A ground-state bootstrap for the chain of ℤ₂ matter and link spins

Each cell n ∈ ℤ has two spins ½, with Pauli matrices (Xₙ, Yₙ, Zₙ) and (X′ₙ, Y′ₙ, Z′ₙ), and

H = Σₙ [−XₙZ′ₙXₙ₊₁ − Zₙ − 0.5 X′ₙ − 1.5 Z′ₙ].

Without a trial state, bound ⟨XₙZ′ₙXₙ₊₁⟩ and the energy per cell, e, in every translation-invariant ground state.

Bounds are rounded outwards (lower ones down, upper ones up). Widths and percentages come from the printed bounds.

A ground state is stationary and no local operator A can lower its energy, so ⟨[H, A]⟩ = 0 and ⟨A†[H, A]⟩ ≥ 0. For example,

[H, Xₙ] = 2i(−Yₙ),
[H, Zₙ] = 2i(Xₙ₋₁Z′ₙ₋₁Yₙ + YₙZ′ₙXₙ₊₁),
[H, X′ₙ] = 2i(−1.5Y′ₙ − XₙY′ₙXₙ₊₁),
[H, Z′ₙ] = 2i(0.5Y′ₙ).

A semidefinite program over locally translation-invariant density matrices on five spins (ordered 1, 1′, 2, …) gives only ⟨XₙZ′ₙXₙ₊₁⟩ ≥ −1. Each line adds one equation, or the real part of one inequality, rescaled and with its strings translated to the origin. It was picked for its gain and brevity, from up to 12 violated ones tried at that step. Its value at the previous optimum and the program's new bound follow.
- A = X₁ + 2iY₁: ⟨5Z₁ + 8X₁Z′₁X₂⟩ ≥ 4 (was −8.00), and now ⟨XₙZ′ₙXₙ₊₁⟩ ≥ −0.118.
- A = X₁Z′₁Y₂: ⟨2Z₁ − X₁Y′₁Y₂ − 2X₁Z′₁X₂ + 2Y₁Z′₁Y₂ + 2X₁Z′₁Z₂Z′₂X₃⟩ = 0 (was 2.63), and now ⟨XₙZ′ₙXₙ₊₁⟩ ≥ −0.003.
- A = X′₁ + Z₁X′₁ + 2iZ₁Y′₁: ⟨6Z₁ − 2X′₁ − 9Z′₁ − 3Z₁Z′₁ − 6X₁Z′₁X₂ + 4X₁Z′₁X₂Z′₂⟩ ≤ −6 (was 3.93), and now ⟨XₙZ′ₙXₙ₊₁⟩ ≥ 0.0001.
- A = X₁ + iY₁: ⟨Z₁ + X₁Z′₁X₂⟩ ≥ 1 (was 0.80), and now ⟨XₙZ′ₙXₙ₊₁⟩ ≥ 0.122.

Starting afresh from ⟨XₙZ′ₙXₙ₊₁⟩ ≤ 1:
- A = 2X₁ + iY₁: ⟨5Z₁ + 2X₁Z′₁X₂⟩ ≥ 4 (was 2.00), and now ⟨XₙZ′ₙXₙ₊₁⟩ ≤ 0.832.
- A = Y₁Z′₁X₂: ⟨2Z₁ − 2X₁Z′₁X₂ − Y₁Y′₁X₂ + 2Y₁Z′₁Y₂ + 2X₁Z′₁Z₂Z′₂X₃⟩ = 0 (was −0.73), and now ⟨XₙZ′ₙXₙ₊₁⟩ ≤ 0.802.
- A = X′₁ + iY′₁ − 2Z′₁: ⟨11X′₁ + 8Z′₁ − 4X₁X₂ + 4X₁X′₁X₂ + 4X₁Z′₁X₂⟩ ≥ 10 (was −0.39), and now ⟨XₙZ′ₙXₙ₊₁⟩ ≤ 0.771.
- A = 2X′₁ + 2iY′₁ − Z′₁: ⟨11X′₁ + 26Z′₁ − 16X₁X₂ + 4X₁X′₁X₂ + 16X₁Z′₁X₂⟩ ≥ 28 (was 27.41), and now ⟨XₙZ′ₙXₙ₊₁⟩ ≤ 0.763.

Starting afresh from e ≤ 2.897:
- A = X′₁X₂ + iY′₁X₂: ⟨4Z₁ + X′₁ + 6Z′₁ − 4Z′₁Z₂ − 4X₁X₂ + 4X₁Z′₁X₂⟩ ≥ 6 (was −16.53), and now e ≤ −0.166.
- A = 2X₂ + 2iY₂ + iZ′₁Y₂: ⟨18Z₁ + X′₁ − 8Z′₁ + 8Z′₁Z₂ + 8X₁X₂ + 20X₁Z′₁X₂ + 8Z′₁X₂Z′₂X₃⟩ ≥ 16 (was −49.33), and now e ≤ −0.765.
- A = X′₁ + 2X′₁Z₂ + 2iY′₁Z₂: ⟨12Z₁ − 4X′₁ − 27Z′₁ − 12Z′₁Z₂ − 18X₁Z′₁X₂ + 16Z′₁X₂Z′₂X₃⟩ ≤ −24 (was 13.65), and now e ≤ −1.849.

The state may be averaged over complex conjugation and over the Pauli strings that commute with H, which settles many equations. With the remaining ones that fit the window (for single strings A within it), and the inequalities of all A on k adjacent spins, the bounds are as follows. Widths are those of e, relative to the estimate |e| ≈ 2.8383 from the trial state below.

spins | k | equations | ⟨XₙZ′ₙXₙ₊₁⟩ | e | width / |e| | time
3 | 1 | 2 | 0.006 to 0.874 | −2.976 to −2.537 | 15% | 0.1 s
4 | 1 | 12 | 0.015 to 0.824 | −2.974 to −2.539 | 15% | 0.1 s
5 | 3 | 56 | 0.257 to 0.688 | −2.8955 to −2.736 | 5.6% | 1 s
6 | 3 | 240 | 0.258 to 0.684 | −2.8954 to −2.737 | 5.6% | 25 s

A matrix-product state of bond dimension 32 has ⟨XₙZ′ₙXₙ₊₁⟩ = 0.5711 and proves e ≤ −2.8383. On five spins:

conditions | ⟨XₙZ′ₙXₙ₊₁⟩
equations only | −0.890 to 0.890
equations, k = 1 | 0.158 to 0.754
equations, k = 2 | 0.215 to 0.738
equations, k = 3 | 0.257 to 0.688
e ≤ −2.8383 only | 0.373 to 0.849
equations, k = 3, e ≤ −2.8383 | 0.483 to 0.688

On five spins positivity alone gives e ≥ −2.8961, and commutators raise that to −2.8955, closing about 1% of its gap to −2.8383. Without a trial state, the best bounds are 0.258 ≤ ⟨XₙZ′ₙXₙ₊₁⟩ ≤ 0.684 and −2.8954 ≤ e ≤ −2.737. They come from the first table's row for six spins. The programs' certificates are not printed.